Ternary alloy on the NbO net: how to share the energy among clusters

The infinite NbO net consists of the integer points (x, y, z) with one or two odd coordinates, with metric R² = x² + y² + z². Each site holds an atom X, Y or Z. An X or Y has the energy −μ, and a pair of them has V, labelled by its symmetry class and species. Z has no energy.

class | R² | example | pairs per site
1 | 1 | (1,0,0) to (1,1,0) | 2

Bound the ground-state energy per site, E₀, for (V₁_XX, V₁_YY, V₁_XY, μ_X, μ_Y) = (4, 3, 1, 3, 4), (4, 1, 3, 6, 3) and (12, 6, −2, 3, 8).

With θ and P the fractions of sites and of ordered pairs that hold those species, the energy per site is E = 2V₁_XX P₁_XX + 2V₁_YY P₁_YY + 4V₁_XY P₁_XY − μ_X θ_X − μ_Y θ_Y. If a cluster's energy ε averages to E over its symmetry images, then E₀ ≥ min ε. Equal shares divide each coefficient by the number of such terms in the cluster. Optimized shares, from a linear program, move weight between terms that are congruent under the lattice's symmetries. Consistent marginals also allow differences of congruent products that are not in H, which average to zero too. Every bound is checked exactly on all states. The clusters need not be nested, and a site's letter also stands for its value.

sites | cluster | terms in θ_X, θ_Y, P₁_XX, P₁_YY, P₁_XY | states up to symmetry
2 | a (1,0,0), b (1,1,0) | 2, 2, 1, 1, 2 | 6
3 | a (1,0,0), b (0,1,0), c (1,1,0) | 3, 3, 2, 2, 4 | 18
6 | a (1,0,0), b (0,1,0), c (1,1,0), d (0,0,1), e (1,0,1), f (0,1,1) | 6, 6, 6, 6, 12 | 92
8 | a (−1,−1,0), b (0,−1,0), c (1,−1,0), d (−1,0,0), e (1,0,0), f (−1,1,0), g (0,1,0), k (1,1,0) | 8, 8, 8, 8, 16 | 954

The 2-site cluster can be checked by hand. The table below lists its states up to symmetry, with their sums of the terms in θ_X, θ_Y, P₁_XX, P₁_YY, P₁_XY, and their energies.
For (4, 3, 1, 3, 4), equal shares for (θ_X, θ_Y, P₁_XX, P₁_YY, P₁_XY) are (−3/2, −2, 8, 6, 2), which gives ε₁ ≥ −2.
For (4, 1, 3, 6, 3), equal shares are (−3, −3/2, 8, 2, 6), which gives ε₂ ≥ −3.
For (12, 6, −2, 3, 8), equal shares are (−3/2, −4, 24, 12, −4), which gives ε₃ ≥ −19/2.

ab | sums of its terms | 2ε₁ | 2ε₂ | 2ε₃
ZZ | 0, 0, 0, 0, 0 | 0 | 0 | 0
ZX | 1, 0, 0, 0, 0 | −3 | −6 | −3
ZY | 0, 1, 0, 0, 0 | −4 | −3 | −8
XX | 2, 0, 1, 0, 0 | 10 | 4 | 42
XY | 1, 1, 0, 0, 1 | −3 | 3 | −19
YY | 0, 2, 0, 1, 0 | 4 | −2 | 8

For (4, 3, 1, 3, 4), take species Y where x + y + z ≡ 0 mod 2; otherwise species Z (6-site cell). Its moments (θ_X, θ_Y, P₁_XX, P₁_YY, P₁_XY) are (0, 1/2, 0, 0, 0), so E₀ ≤ −2. The table gives a lowest state of each cluster under equal shares, and its lower bounds. Gaps, in brackets, are relative to the ordering energy (a uniformly random configuration’s energy minus this one’s), −1/3 + 2 = 5/3. Consistent marginals gain nothing over optimized shares on these clusters. An entry “same” repeats the bound to its left.

sites | lowest state | equal | optimized
2 | ZY | −2 | same
3 | YYZ | −8/3 (40%) | −2
6 | ZZYZYY | −2 | same
8 | ZYZYYZYZ | −2 | same

So E₀ = −2. On 3 sites equal shares pick YYZ, which, averaged over the cluster's symmetries, gives ⟨aʸ⟩ = 1 but ⟨cʸ⟩ = 0 (aˣ is 1 if a holds X, and otherwise 0), although these are congruent.

For (4, 1, 3, 6, 3), take species X where x + y + z ≡ 0 mod 2; otherwise species Z (6-site cell). Its moments are (1/2, 0, 0, 0, 0), so E₀ ≤ −3. Gaps, in brackets, are relative to the ordering energy, −5/9 + 3 = 22/9. Consistent marginals gain nothing over optimized shares on these clusters.

sites | lowest state | equal | optimized
2 | ZX | −3 | same
3 | XXZ | −4 (41%) | −3
6 | ZZXZXX | −3 | same
8 | ZXZXXZXZ | −3 | same

So E₀ = −3. On 3 sites equal shares pick XXZ, which gives ⟨aˣ⟩ = 1 but ⟨cˣ⟩ = 0.

For (12, 6, −2, 3, 8), take species Y where x + y + z ≡ 0 mod 2; otherwise species X (6-site cell). Its moments are (1/2, 1/2, 0, 0, 1/2), so E₀ ≤ −19/2. Gaps, in brackets, are relative to the ordering energy, −5/9 + 19/2 = 161/18. Consistent marginals gain nothing over optimized shares on these clusters.

sites | lowest state | equal | optimized
2 | XY | −19/2 | same
3 | YYX | −31/3 (9.3%) | −19/2
6 | XXYXYY | −19/2 | same
8 | XYXYYXYX | −19/2 | same

So E₀ = −19/2. On 3 sites equal shares pick YYX, which gives ⟨aʸcˣ⟩ = 1 but ⟨aˣcʸ⟩ = 0.

The linear programs for the two largest clusters took 0.04 s on 6 sites and 0.3 s on 8 sites.